TM gap above band 1 of a square photonic crystal of round rods, with plane group p4mm

Light in the plane of an infinite crystal obeys −∇²E = (2πν)² εE, for the field perpendicular to the plane, where ν is 1 over the vacuum wavelength. The cell is spanned by perpendicular vectors of length 1. With centres in fractional coordinates, ε = 9 in a disc of radius 0.14 centred at (0, 0); ε = 9 in a disc of radius 0.29 centred at (1/2, 1/2); and ε = 1 elsewhere. Bound max ν₁(k) and min ν₂(k) over the Brillouin zone.

Bounds, including that on |k|, are rounded outwards (lower ones down, upper ones up). So are the percentages that bound gap/midgap, which come from the printed bounds on ν.

Wave vectors are listed in the reciprocal basis, so exp(2πi G·r) is periodic for integers G = (h, j), and |G|² = h² + j². The discs fill f = π×0.14² ≈ 0.06158 and π×0.29² ≈ 0.2642 of the cell. So ε has mean 3.606 and Fourier coefficients 8 × Σ f F S, where F = 2J₁(x)/x at x = 2π|G| × radius, and S is the mean of exp(−2πi G·r) over the centres. These are the first few, with each entry calculated from unrounded values:

G | G² | x | F | S | coefficient
(1, 0) | 1 | 0.88, 1.82 | 0.906, 0.639 | 1, −1 | −0.903
(1, 1) | 2 | 1.24, 2.58 | 0.819, 0.370 | 1, 1 | 1.186
(2, 0) | 4 | 1.76, 3.64 | 0.660, 0.042 | 1, 1 | 0.414
(2, 1) | 5 | 1.97, 4.07 | 0.588, −0.046 | 1, −1 | 0.387
(2, 2) | 8 | 2.49, 5.15 | 0.402, −0.132 | 1, 1 | −0.082
(3, 0) | 9 | 2.64, 5.47 | 0.348, −0.126 | 1, −1 | 0.437
(3, 1) | 10 | 2.78, 5.76 | 0.299, −0.110 | 1, 1 | −0.085

Write [g] for a function's matrix in the kept plane waves. Ritz's method, with [ε], gives upper bounds. By Cauchy–Schwarz, multiplication by a positive g is at least the operator that is [1/g]⁻¹ on those waves and 0 on the rest. Apply that to g = c − ε, with a constant c > 9. The omitted waves then decouple and see ε = c. So replacing [ε] by c − [1/g]⁻¹ gives lower bounds, so long as each omitted wave has |k + G|² ≥ cν².

For example, at k = (1/2, 0) keep the two waves with |k + G|² = 0.25, the next having 1.25. The better standing wave puts 0.3258 + 0.1129 of its square in the discs, so its Ritz value is ν² ≈ 0.25/(0.4387×9 + 0.5613×1), and ν₁ ≤ 0.236. For ν = 0.217, c ≈ 26.55, and the replacement's larger eigenvalue is c − 1/(0.4387×0.056980 + 0.5613×0.039139) ≈ 5.258, at most |k|²/ν² ≈ 5.309. So ν₁ ≥ 0.217 there.

Symmetry and time reversal leave 1/8 of the zone, a triangle with corners Γ = (0, 0), X = (1/2, 0) and M = (1/2, 1/2). There |k| ≤ 0.7072, so c = (least omitted |G| − 0.7072)²/0.44², rounded down, serves up to ν = 0.44. Where a coarse search puts the edges:

waves | next G² | c | ν₁ at M | ν₂ at X | time
13 | 5 | 12 | [0.254, 0.271] | [0.244, 0.298] | 6 ms
45 | 16 | 56 | [0.26812, 0.26897] | [0.2894, 0.2919] | 9 ms
137 | 45 | 186 | [0.26876, 0.26890] | [0.29129, 0.29169] | 40 ms
349 | 113 | 508 | [0.268856, 0.268886] | [0.291560, 0.291648] | 0.3 s

With 349 waves, the symmetry points and corners have:

k | vacuum ν² | ν₁ | ν₂
Γ | 0, 1 (×4) | [0.000, 0.001] | [0.412, 0.413]
X | 1/4 (×2) | [0.222, 0.224] | [0.291, 0.292]
M | 1/2 (×4) | [0.268, 0.269] | [0.382, 0.383]

The quadratic form is convex in k. So on a triangle, the top Ritz value in the centre's lowest state is greatest at a corner, and bounds ν₁ from above. Five triangles give ν₁ ≤ 0.2766:

corners | its ν there
Γ, X, (1/4, 1/4) | 0.0305, 0.2542, 0.1809
(1/4, 1/4), X, (1/2, 1/4) | 0.1929, 0.2350, 0.2584
(1/4, 1/4), (1/2, 1/4), (3/8, 3/8) | 0.1906, 0.2588, 0.2496
(3/8, 3/8), (1/2, 1/4), (1/2, 3/8) | 0.2533, 0.2476, 0.2643
(3/8, 3/8), (1/2, 3/8), M | 0.2565, 0.2632, 0.2766

For ν₂, take the lower-bound form, replace it by its tangent in k at the centre, and add a large penalty, of rank one, on its own lowest state there. The least eigenvalue is then at most ν₂², and concave in k, so it's least at a corner. Five triangles give ν₂ ≥ 0.2642:

corners | its ν there
Γ, (1/4, 0), (1/4, 1/4) | 0.4043, 0.3599, 0.3500
(1/4, 0), (3/8, 1/8), (1/4, 1/4) | 0.3585, 0.3230, 0.3559
(1/4, 0), X, (3/8, 1/8) | 0.3562, 0.2679, 0.3238
(1/4, 1/4), X, (1/2, 1/4) | 0.3451, 0.2642, 0.3060
(1/4, 1/4), (1/2, 1/4), M | 0.3340, 0.3104, 0.3639

Now bisect the worst cell repeatedly, each half keeping its parent's bound if that is better.

triangles | max ν₁ ≤ | min ν₂ ≥ | gap/midgap ≥ | time
1 + 1 | 0.3421 | 0.2450 | not proved | 0.1 s
5 + 5 | 0.2766 | 0.2642 | not proved | 0.6 s
20 + 20 | 0.2689 | 0.2909 | 7.8% | 2.5 s
20 + 80 | 0.2689 | 0.2915 | 8.0% | 8.5 s

So 0.2689 < ν < 0.2915 has no TM mode. Conversely ν₁ ≥ 0.268856 at M and ν₂ ≤ 0.291648 at X, which encloses both edges and limits the ratio to 8.2%. Before rounding, the cutoff's uncertainty in those two levels makes up nearly all of the enclosures' combined width. Those two Ritz states hold 97% and 77% of their electric energy where ε = 9.

TE modes fill this gap: band 1 runs from 0 at Γ to above 0.406 at M.

With 145 waves and other sizes:

radius | max ν₁ | min ν₂
0.125, 0.275 | [0.274, 0.276] | [0.309, 0.310]
0.135, 0.285 | [0.270, 0.271] | [0.296, 0.298]
0.145, 0.295 | [0.266, 0.268] | [0.285, 0.286]
0.155, 0.305 | [0.263, 0.264] | [0.274, 0.276]

Raising ε anywhere lowers every frequency, so 0.271 < ν < 0.285 stays free of TM modes even if each radius errs independently by up to 0.005.